How small can Xe³³⁺ be?

Xe³³⁺ (scandium-like xenon) has 21 electrons and a fixed nucleus, with H = Σᵢ(−½∇ᵢ² − 54/rᵢ) + W (continuum, nonrelativistic, atomic units), where W sums 1/rᵢⱼ over 210 pairs. What do bounds on energies prove about ⟨Σrᵢ⟩, ⟨Σrᵢ²⟩ and ⟨Σ1/rᵢ²⟩ in an exact ground state, of energy E?

Bounds are rounded outwards (lower ones down, upper ones up), as are the two percentages that pin ⟨Σ1/rᵢ²⟩. The gap and percentages come from the printed numbers.

The Hartree–Fock determinant [Ar] 3d³ ⁴F gives E ≤ −6456. So for an observable A and any number t, a lower bound L on H + tA gives, in the ground state, t⟨A⟩ ≥ L − E ≥ L + 6456. Smearing the 21 electrons to Gaussians of width s lowers their repulsion, and their difference from a screening charge (charges q shaped like exp(−r²/a²)) has a positive Coulomb energy. Dropping that square gives Onsager's inequality W ≥ Σᵢu(rᵢ) − D, with u(r) = maxₛ[Σq erf(r/√(a² + s²))/r − 1/(√(2π)s)] and D = ΣΣqq′/√(π(a² + a′²)). That leaves independent electrons, whose lowest levels we add up. At t = 0, (q, a) = (1.9, 0.029), (6.8, 0.085), (12.2, 0.25) gives D ≤ 1124.97 (the unrounded sum of self-energies near 49.7, 217, 238 and cross terms near 162, 104, 355). At a few radii, with one term for each Gaussian and the smeared electron's self-energy last, adding the terms as rounded:

r | best s | u(r) | screened charge 54 − ru
0.02 | 0.020 | 55 + 86 + 55 − 20 = 176 | 50.5
0.05 | 0.029 | 34.8 + 77.4 + 54.0 − 13.8 = 152.4 | 46.4
0.1 | 0.046 | 18.8 + 58.2 + 51.5 − 8.7 = 119.8 | 42.0
0.2 | 0.083 | 9.5 + 33.4 + 43.7 − 4.8 = 81.8 | 37.6
0.5 | 0.21 | 3.80 + 13.58 + 23.66 − 1.90 = 39.14 | 34.4

Lower bounds on the filled levels of −½∇² − 54/r + u are 1s² −1288.53, 2s² −248.50, 2p⁶ −239.12, 3s² −89.94, 3p⁶ −86.14, 3d³ −79.52, so E ≥ −5444.06 − 1124.97 ≥ −6570. That gap, 114 or 1.8% of the upper bound's size, gets divided by t, so t can't be small, while a large t distorts the atom.

The virial theorem puts the kinetic energy at T ≤ 6570. Hardy's inequality gives ⟨Σ1/rᵢ²⟩ ≤ 8T ≤ 52560. Filling oscillator shells, 2 × 1.5 + 6 × 2.5 + 12 × 3.5 + 1 × 4.5 = 64.5, gives ⟨Σrᵢ²⟩ ≥ 64.5²/2T ≥ 0.31. Filling hydrogenic ones gives ⟨Σ1/rᵢ⟩ ≤ 2√((2/2 + 8/8 + 11/18)T) ≤ 262, so ⟨Σrᵢ⟩ ≥ 21²/262 ≥ 1.68. Adding tA to the one-electron potential, and refitting the screening, gives, around the best t:

A | t | L | ⟨A⟩
Σ1/rᵢ² | −0.015 | −6807 | ≤ 23400
Σ1/rᵢ² | −0.03 | −7081 | ≤ 20834
Σ1/rᵢ² | −0.07 | −8128 | ≤ 23886
Σ1/rᵢ² | 0.02 | −6298 | ≥ 7900
Σ1/rᵢ² | 0.05 | −5960 | ≥ 9920
Σ1/rᵢ² | 0.1 | −5518 | ≥ 9380
Σrᵢ | 150 | −6017 | ≥ 2.92
Σrᵢ | 300 | −5526 | ≥ 3.10
Σrᵢ | 700 | −4383 | ≥ 2.96
Σrᵢ² | 200 | −6381 | ≥ 0.37
Σrᵢ² | 500 | −6149 | ≥ 0.61
Σrᵢ² | 1000 | −5862 | ≥ 0.59

With the term 500r², (q, a) = (1.8, 0.028), (7.1, 0.091), (12.1, 0.19) gives D ≤ 1314.16 and, per electron, the lower bounds 1s² −1275.04, 2s² −228.92, 2p⁶ −220.98, 3d¹⁰ −45.55, 3s −45.50, so H + tA ≥ −4834.80 − 1314.16 ≥ −6149. Hence ⟨Σrᵢ²⟩ ≥ (−6149 + 6456)/500 ≥ 0.61. Compared with t = 0, this filling has 7 more in 3d, with 1 fewer in 3s and 6 fewer in 3p.

With the term 300r, (q, a) = (1.7, 0.028), (6.7, 0.086), (12.5, 0.18) gives D ≤ 1343.17 and, per electron, the lower bounds 1s² −1264.26, 2s² −200.36, 2p⁶ −195.41, 3d¹⁰ −7.47, 3p −5.72, so H + tA ≥ −4182.12 − 1343.17 ≥ −5526. Hence ⟨Σrᵢ⟩ ≥ (−5526 + 6456)/300 ≥ 3.10.

The term −0.03/r² lowers the effective l of s states to √(¼ − 0.06) − ½ = −0.064. Then (q, a) = (1.9, 0.026), (6.7, 0.082), (12.3, 0.24) gives D ≤ 1168.14 and, per electron, the lower bounds 1s² −1486.10, 2s² −267.49, 2p⁶ −242.98, 3s² −94.16, 3p⁶ −86.83, 3d³ −79.47, so H + tA ≥ −5912.77 − 1168.14 ≥ −7081. Hence ⟨Σ1/rᵢ²⟩ ≤ (−7081 + 6456)/(−0.03) ≤ 20834.

For comparison, per electron in the determinant's (not canonical) orbitals:

subshell | ⟨1/r²⟩ | ⟨r⟩ | ⟨r²⟩
1s | 5737 | 0.0281 | 0.00106
2s | 623 | 0.120 | 0.0168
2p | 207 | 0.102 | 0.0126
3s | 146 | 0.298 | 0.101
3p | 48.0 | 0.286 | 0.0942
3d | 27.3 | 0.251 | 0.0729
sum over all 21 | 14624 | 3.97 | 1.10

So ⟨Σ1/rᵢ²⟩, of which 1s supplies 78%, is pinned between 67% and 143% of the determinant's value. The bound on ⟨Σrᵢ⟩ reaches 78% (from T alone, 42%), and that on ⟨Σrᵢ²⟩, of which 3p supplies 51%, reaches 55% (from T alone, 28%). Neither gets an upper bound, since for t < 0 the energy is unbounded below.